Orientation of ⁷Li⁶³Cu in 60 kV/cm

Treat ⁷Li⁶³Cu as a rigid linear rotor with B = 14.94 GHz. A static field of 60 kV/cm acts on its dipole of 4.56 D (B3LYP/def2-TZVPPD). The coupling is 0.5034 GHz per D·kV/cm. In units of B, rounded, with constants dropped and nuclear spin ignored,

H = J² − 9.22 cos θ,

where θ is the angle between axis and field. The angular momentum J has projection M = 0 on the field. Bound the lowest energy E in this sector, and its ⟨cos θ⟩. All claims are about this model, not about experiment.

Bounds, including derived ones and the tabulated min U and max U, are rounded outwards (lower ones down, upper ones up). Slacks come from the printed numbers.

Put c = cos θ and write the state's θ dependence as f(c). Then H takes f to −(1 − c²)f″ + 2cf′ + (−9.22c)f. Dropping the derivatives gives E ≥ −9.22, from c = 1. The field-free state f = 1 has ⟨c⟩ = 0 and ⟨c²⟩ = 1/3, so E ≤ 0.000.

For f = exp(∫W dc) the local energy is

U = −9.22c + 2cW − (1 − c²)(W′ + W²),

and Barta's inequalities put E between its least and greatest values on [−1, 1]. The least is concave in W, so finding a good polynomial W is a convex problem.

W = 1.9 gives U = −3.61 − 5.42c + 3.61c², with minimum −5.644 at c = 0.75.

W = 2.318 − 0.446c gives U ≈ −4.92712 − 2.51634c + 3.83621c² − 2.06766c³ + 0.19892c⁴, with minima −5.4770 at c = 0.58 and −5.4760 at c = 1.

W = 2.482 − 0.7944c + 0.1998c² gives U ≈ −5.365924 − 0.712198c + 2.154245c² − 2.826759c³ + 1.582959c⁴ − 0.317442c⁵ + 0.03992c⁶, with minima −5.45037 at c = 0.34 and −5.45046 at c = 0.88.

In the table, Ritz's upper bound uses a polynomial f of one degree more than W. Degree 25 gives E ≤ −5.44395074, which is 5.44 below the field-free state's energy. Slack is the distance from min U up to that bound, relative to 5.44. The moments are those of the dual optimum, an uncertified distribution on the lowest points of U.

degree of W | min U | slack | max U | Ritz | ⟨c⟩ | ⟨c²⟩ | time
0 | −5.65 | 3.8% | 6 | −4.4 | 0.769 | 0.591 | 30 ms
1 | −5.478 | 0.63% | 3.7 | −5.32 | 0.765 | 0.629 | 50 ms
2 | −5.4505 | 0.12% | 2.3 | −5.4373 | 0.765 | 0.633 | 70 ms
3 | −5.4459 | 0.036% | 1.2 | −5.44378 | 0.766 | 0.634 | 100 ms
5 | −5.44422 | 0.0049% | −0.6 | −5.44395072 | 0.766 | 0.635 | 200 ms
7 | −5.444007 | 0.0010% | −2.1 | −5.44395074 | 0.766 | 0.635 | 300 ms
10 | −5.4439594 | 0.00016% | −3.8 | −5.44395074 | 0.766 | 0.635 | 600 ms

The state of degree 25 has ⟨c⟩ = 0.766 and ⟨c²⟩ = 0.635. Altogether −5.4439594 ≤ E ≤ −5.44395074, or about −81.33 GHz for ⁷Li⁶³Cu. Barta's lower bound is closer than Ritz's upper one at degree 0, 1 and 2. The constant W = 9.22/2 would make U flat, and the bound exact, if the cos²θ coupling were W² ≈ 21.3 in place of 0.

E is concave in the coupling x = 9.22 of cos θ, with slope −⟨cos θ⟩. Lower bounds on either side (each from its own W), with the Ritz bound at x (rounded up), therefore enclose the slope. W of degree 0 gives E ≥ −3.41 at x = 6.22 and E ≥ −8 at 12.22, so (−3.41 + 5.44)/3 ≤ ⟨cos θ⟩ ≤ (−5.44 + 8)/3, or 0.67 ≤ ⟨cos θ⟩ ≤ 0.86. W of degree 1 gives E ≥ −3.26 at x = 6.22 and E ≥ −7.83 at 12.22, so (−3.26 + 5.44)/3 ≤ ⟨cos θ⟩ ≤ (−5.44 + 7.83)/3, or 0.726 ≤ ⟨cos θ⟩ ≤ 0.797. W of degree 10 gives E ≥ −5.42099 at x = 9.19 and E ≥ −5.466941 at 9.25, so (−5.42099 + 5.44395)/0.03 ≤ ⟨cos θ⟩ ≤ (−5.44395 + 5.466941)/0.03, or 0.7653 ≤ ⟨cos θ⟩ ≤ 0.7664. The mean dipole of ⁷Li⁶³Cu along the field is between 3.4897 and 3.4948 D.

Gaps and ratios use the printed bounds unless stated. Intermediate decimals and uncertified values are each rounded from full precision. The final lower bound is the table's at degree 10.